Casimir inequalities for the spin-(2, ½) Heisenberg dimerized J₁–J₂ chain

Each cell n ∈ ℤ has spins aₙ and bₙ of lengths 2 and ½ (ħ = 1), and

H = Σₙ [4 aₙ·bₙ + 8 bₙ·aₙ₊₁ − 3 (aₙ·aₙ₊₁ + bₙ·bₙ₊₁)].

Bound the ground-state energy per cell, e, in exact rationals by adding angular momenta.

Bounds and percentage ranges are rounded outwards (lower ends down, upper ends up), but a fraction's decimal after ≈ is rounded to the nearest. The gap and percentages come from the printed bounds.

Averaged over n, let x = ⟨aₙ·bₙ⟩, y = ⟨bₙ·aₙ₊₁⟩, z = ⟨aₙ·aₙ₊₁⟩ and u = ⟨bₙ·bₙ₊₁⟩, so that e = 4x + 8y − 3z − 3u. A block here is two groups of spins, with one coupling inside each and one between them. The pairs in a group of total length A add up to [A(A + 1) − Σs(s + 1)]/2, and groups of lengths A ≥ B have a scalar product in [−B(A + 1), AB]. A block's lowest level is a linear inequality on the means, and a linear program combines these.

Single bonds give x ≥ −3/2, y ≥ −3/2, z ≤ 4 and u ≤ 1/4, so e ≥ −6 − 12 − 12 − 3/4 = −123/4 = −30.75.

Blocks of three spins:
- b₁·(a₁ + a₂) ≥ −½×(4 + 1), so x + y ≥ −5/2 (the last optimum had −3).
Then e = 4(x + y) + 4y − 3z − 3u ≥ −10 − 6 − 12 − 3/4 = −115/4 = −28.75. An optimal point is x = −1, y = −3/2, z = 4, u = 1/4. Such blocks of four, five or six gain nothing in x, y, z and u alone.

All two-group blocks of up to six among seven consecutive spins (ordered a₁, b₁, a₂, …), with 12 unknowns, stay at −115/4.

From above, take products of blocks in which two groups at full length are coupled to their least total spin. The projection theorem gives the moments, and a bond between blocks has their product. Periods of 1, 2, 3 and 4 cells were searched.
- Single spins, repeated every cell: point a₁ up and b₁ down. Then x = −1, y = −1, z = 4 and u = 1/4, so e ≤ −99/4 = −24.75.
- Pairs: nothing lower was found.
- Up to four spins, repeated every two cells: couple a₂ + a₃ (spin 4) with b₁ + b₂ (spin 1) to total spin 3, pointing up, so that, for example, ⟨b₁·a₂⟩ = −5/4, ⟨aᶻ₂⟩ = 15/8 and ⟨bᶻ₁⟩ = −3/8. Then x = (−45/64 − 5/4)/2 = −125/128, y = −5/4, z = (225/64 + 4)/2 = 481/128 and u = (1/4 + 9/64)/2 = 25/128, so e ≤ −1649/64 ≈ −25.7656.

Numerically, locally translation-invariant density matrices on 7 spins certify e ≥ −27.365 (2 s for the best cluster tried), and a matrix-product state of bond dimension 32 certifies e ≤ −27.326 (0.8 s). The gap between the rational bounds −115/4 and −1649/64 is 2.98, about 11% of |e| ≈ 27.326. By the numerical bounds, the rational lower bound's own error is 46 to 48% of that gap.

The matrix-product state has x = −1.108, y = −1.324, z = 3.880 and u = 0.221 (uncertified). Its excess over −115/4 is the sum of each inequality's slack times its multiplier:

inequality | slack | multiplier | product
x + y ≥ −5/2 | 0.068 | 4 | 0.272
y ≥ −3/2 | 0.176 | 4 | 0.704
z ≤ 4 | 0.120 | 3 | 0.360
u ≤ 1/4 | 0.029 | 3 | 0.087

These products, from the rounded means, add up to 1.423.